Hydrogen in a spherical cavity with a harmonic potential: Temple and Lehmann bounds

In atomic units, H = −½∇² − 1/r + 0.00125r² acts in the 3D continuum region r < 6, with ψ = 0 at r = 6. Enclose E, the second level with ℓ = 0. Levels are counted within that sector.

Bounds, including intermediate ones, are rounded outwards (lower ones down, upper ones up). Gaps and percentages come from the printed numbers.

If E < ρ ≤ E₃, the third level, then (H − E)(H − ρ) ≥ 0. That gives Temple's E ≥ ⟨H⟩ − variance/(ρ − ⟨H⟩) whenever ⟨H⟩ < ρ. The term 0.00125r² is at least 0. Removing the wall at r = 6 lowers every level, to the Coulomb level n = 3, so E₃ ≥ −1²/(2·3²) ≥ −0.05556. A share 0.64 of the kinetic energy holds −1/r above its level n = 1, −0.5/0.64. The other 0.36 sees the empty cavity, whose third level exceeds 1.233, so E₃ ≥ 0.36·1.233 − 0.5/0.64 ≥ −0.3374. The tangent 1/r ≤ (1/8)/r² + 2 turns the empty cavity's Bessel order 1/2 into 0. That function's third positive zero exceeds 8.653, so E₃ ≥ 8.653²/72 − 2 ≥ −0.9601. For a higher floor, a polynomial with two nodes whose local energy Hψ/ψ is proved to exceed 0.647 shows that E₃ does too. Rounding down, take ρ = 0.64.

Put r = 6x and write the radial function as f(x). On 0 < x < 1,
  Hf = [−25x f″ − 50f′ − (300 − 81x³)f]/(1800x).
The measure is x² dx, and f needs f(1) = 0. The first three basis functions are
  f₁ = 1 − x,  Hf₁ = −(5/36)/x + 1/6 + (9/200)x² − (9/200)x³
  f₂ = x − x²,  Hf₂ = −(1/36)/x − 1/12 + (1/6)x + (9/200)x³ − (9/200)x⁴
  f₃ = x² − x³,  Hf₃ = −1/12 + (1/6)x² + (9/200)x⁴ − (9/200)x⁵
i, j | ⟨fᵢ, fⱼ⟩ | ⟨fᵢ, Hfⱼ⟩ | ⟨Hfᵢ, Hfⱼ⟩
1, 1 | 1/30 | −1669/189000 | 479389/90720000
1, 2 | 1/60 | −899/302400 | 1720003/907200000
2, 2 | 1/105 | −113/151200 | 48647/51975000
1, 3 | 1/105 | −61/50400 | 192113/207900000
2, 3 | 1/168 | −37/504000 | 99769/138600000
3, 3 | 1/252 | 401/1386000 | 206111/270270000

The 2×2 secular equation 2016000ε² + 503840ε − 113717 = 0 has roots −0.39333 and 0.14341 (rounded up), so E ≤ 0.14341. Lehmann's vector, which maximizes the Temple bound, is near
  f = f₁ − 3f₂ = 1 − 4x + 3x²,
  Hf = −(1/18)/x + 5/12 − ½x + (9/200)x² − (9/50)x³ + (27/200)x⁴,
with ⟨H⟩ = 431/3600 ≈ 0.1197 and variance 0.1081. Subtracting 0.1081/0.5203 ≈ 0.2078 gives E ≥ −0.089.
The 3×3 secular equation ε³ − 0.432525ε² − 0.389300ε + 0.0149103 ≈ 0 has roots −0.46780, 0.036916 and 0.86342 (rounded up), so E ≤ 0.036916. Lehmann's vector is near
  f = 2f₁ − 8f₂ + 5f₃ = 2 − 10x + 13x² − 5x³,
  Hf = −(1/18)/x + 7/12 − (4/3)x + (277/300)x² − (9/20)x³ + (117/200)x⁴ − (9/40)x⁵,
with ⟨H⟩ = 3653/95700 ≈ 0.03817 and variance 0.01282. Subtracting 0.01282/0.6018 ≈ 0.02130 gives E ≥ 0.0168.

More polynomials close the gap, which is given relative to Δ = E₃ − E ≈ 0.619:
functions | Ritz upper | Temple with Ritz's vector | Lehmann lower | gap/Δ | seconds
2 | 0.15 | −0.16 | −0.09 | 0.39 | 0.003
3 | 0.037 | −0.005 | 0.019 | 0.029 | 0.004
4 | 0.02867 | 0.02704 | 0.02811 | 9.0e-4 | 0.004
5 | 0.02852486 | 0.02852233 | 0.02852455 | 5.0e-7 | 0.007
7 | 0.028524755 | 0.028524721 | 0.028524742 | 2.1e-8 | 0.009

The lower bound that each floor gives, with three functions:
floor | ρ | Lehmann
free atom | −0.05556 | no bound
shared kinetic energy | −0.3374 | no bound
inverse-square tangent | −0.9601 | no bound
local energy | 0.647 | 0.0194
At ρ = 0.64, raising the lower bound from 0.019 to 0.028524742 closes 53% of the 3-function gap.

Local-energy bounds on the lowest level at four values of ℓ:
ℓ | lower | upper
0 | −0.49571 | −0.49570
1 | −0.04252 | −0.04251
2 | 0.19819 | 0.19820
3 | 0.44229 | 0.44230
So E lies above the lowest levels of ℓ = 0 and 1, and below every level of ℓ = 2 and 3.